The dipole moment μ_z of ZnS from density matrices under an energy cap

ZnS has a bond of 2.08 Å, with z pointing from Zn to S. Ĥ is the Coulomb Hamiltonian of 6 electrons (40 more are frozen) in 9 orbitals: 11σ² 5π⁴ of Hartree–Fock (RHF) in cc-pVTZ, and the span of their 6 most occupied MP2 natural virtuals. Its rounded integrals define a finite-basis problem, not the continuum one. Energies are in mEh, with totals counted from E(RHF) = −2175.349 Eh. The Fock levels are 11σ −378 (62% on S), 5π −318 (88% on S), 12σ 48 (66% on Zn), 6π 294, 13σ 544 and 2δ 649. Percentages are uncertified weights of orbitals on atoms and, below, of vectors in excitations i → a of the RHF determinant (only the largest are listed).

ψ is the lowest of 672 ¹A₁ states (in C₂v), and A is the dipole moment μ_z, Σqz over all charges q, about the centre of nuclear charge (in D). Operators are projected on these states. Enclose ⟨A⟩ in ψ by semidefinite programs over the 498 elements of the one- and two-electron density matrices, given the electron number N, the spin S and an upper bound U on the energy. Bounds are rounded outwards. Widths are taken from the printed bounds; other table entries, intermediate steps and diagnostics use unrounded values.

The one-electron matrix of A has the rounded eigenvalues −8.64, −7.2 (×2), −6.14 (×2), −3.31, −0.41 (×2), 4.76, and the frozen electrons add 20.50. Filling the unrounded ones from either end with 3 pairs gives A₋ = −25.6 ≤ A ≤ A₊ = 28.4. Shell by shell, RHF gives 20.498 (frozen electrons) − 2×2.806 (11σ) − 4×5.538 (5π) ≈ −7.3. Every state has ⟨O†O⟩ ≥ 0 for O ~ aa (D), a†a† (Q) and a†a (G), and ⟨O†O + OO†⟩ ≥ 0 for aaa (T1) and a†aa (T2). For O ~ a†a that keep its spin and spatial symmetry, the eigenstate ψ also obeys 8 Brillouin equations ⟨[Ĥ, O]⟩ = 0 (B) and, being the lowest, stability, ⟨[O†, [Ĥ, O]]⟩ ≥ 0 (St). So ⟨A⟩ lies between the extremes of A over all density matrices that pass these tests and have ⟨Ĥ⟩ ≤ U; no gap is needed. With U = −103.01, from full CI, verified dual solutions give these intervals, whose widths are in units of 0.481, the distance from RHF's −7.265 to the uncertified true −6.784:
conditions | largest block | seconds | energy ≥ | ⟨A⟩ | width
D and occupations ≤ 2 | 17 | 0.30 | −594 | [−17.6, 11.7] | 61
DQ | 17 | 0.35 | −505 | [−16.8, 5.6] | 47
DQG | 25 | 0.71 | −117 | [−9.3, −4.1] | 11
DQG + B | 25 | 0.63 | −117 | [−7.5, −5.5] | 4.2
DQG + T1 + T2 | 196 | 25 | −103.59 | [−7.3, −6.2] | 2.3
DQG + T1 + T2 + B | 196 | 24 | −103.59 | [−6.93, −6.60] | 0.69

B removes 62% of the DQG width. It cannot raise the energy bound, since the relaxed set is closed under orbital rotations. T1 and T2 take the distance from that bound to U from 13.99 to 0.58, for which a square-root law predicts a width of 5.2×√(0.58/13.99) ≈ 1.1; it is 1.1. Keeping occupations between 0 and 2, DQG + B gives [−7.9, −2.5] without D, [−7.5, −5.1] without Q and [−10.9, 3.2] without G.

On states of this N and S, with the squares O†O sorted by O's spin, the DQG certificates read, with rounded multipliers, A + 9.3 ⪰ 0.0907(U − Ĥ) + squares, whose mean in ψ includes 59% from singlet G, 16% from triplet D and 13% from singlet D; and −4.1 − A ⪰ 0.0954(U − Ĥ) + squares, whose mean in ψ includes 58% from singlet G, 18% from singlet D and 14% from triplet D. DQG's extreme one-electron density matrices (uncertified) differ most in:
element | of A | at the minimum | in ψ | at the maximum
11σ–12σ | 4.95 | −0.188 | 0.010 | 0.192
12σ | 1.36 | 0.069 | 0.068 | 0.139
5π–6π | 2.92 | −0.025 | 0.004 | 0.030
11σ–13σ | 1.65 | −0.045 | −0.019 | 0.001
The minimum has |⟨[Ĥ, O]⟩| = 190 for the rotation of 11σ into 12σ, and a violated doublet T2 condition, led by a†(11σ) a(5π) a(5π). The maximum has |⟨[Ĥ, O]⟩| = 200 for the rotation of 11σ into 12σ, and a violated doublet T2 condition, led by a†(11σ) a(12σ) a(11σ).

Looser caps give these intervals, beside the extremes over genuine states under the same cap:
cap U | all ¹A₁ states (uncertified) | DQG | DQG + B | DQG + B + St
none | – | [−25.6, A₊] | [−19.1, 27.1] | [−12.9, 11.2]
0 (RHF) | [−13.4, 0.4] | [−13.8, 1.0] | [−8.7, −1.7] | [−8.6, −1.7]
−96.3 (CISD) | [−8.6, −5.0] | [−9.8, −3.5] | [−7.6, −5.2] | [−7.6, −5.2]
−103.01 (full CI) | [−6.84, −6.73] | [−9.3, −4.1] | [−7.5, −5.5] | [−7.5, −5.5]

Under the RHF and CISD caps, DQG + B gives a narrower interval than perfect knowledge of which density matrices belong to states would. With no cap, B and St leave 45% of DQG's interval, and B alone 86%. The RHF value, −7.265, is first excluded by DQG + T1 + T2 + B, and that proves that correlation in this space raises ⟨A⟩ by 0.33 to 0.67 D. ⟨A⟩ is negative, as DQG is the first to prove, so that the S end is the negative one.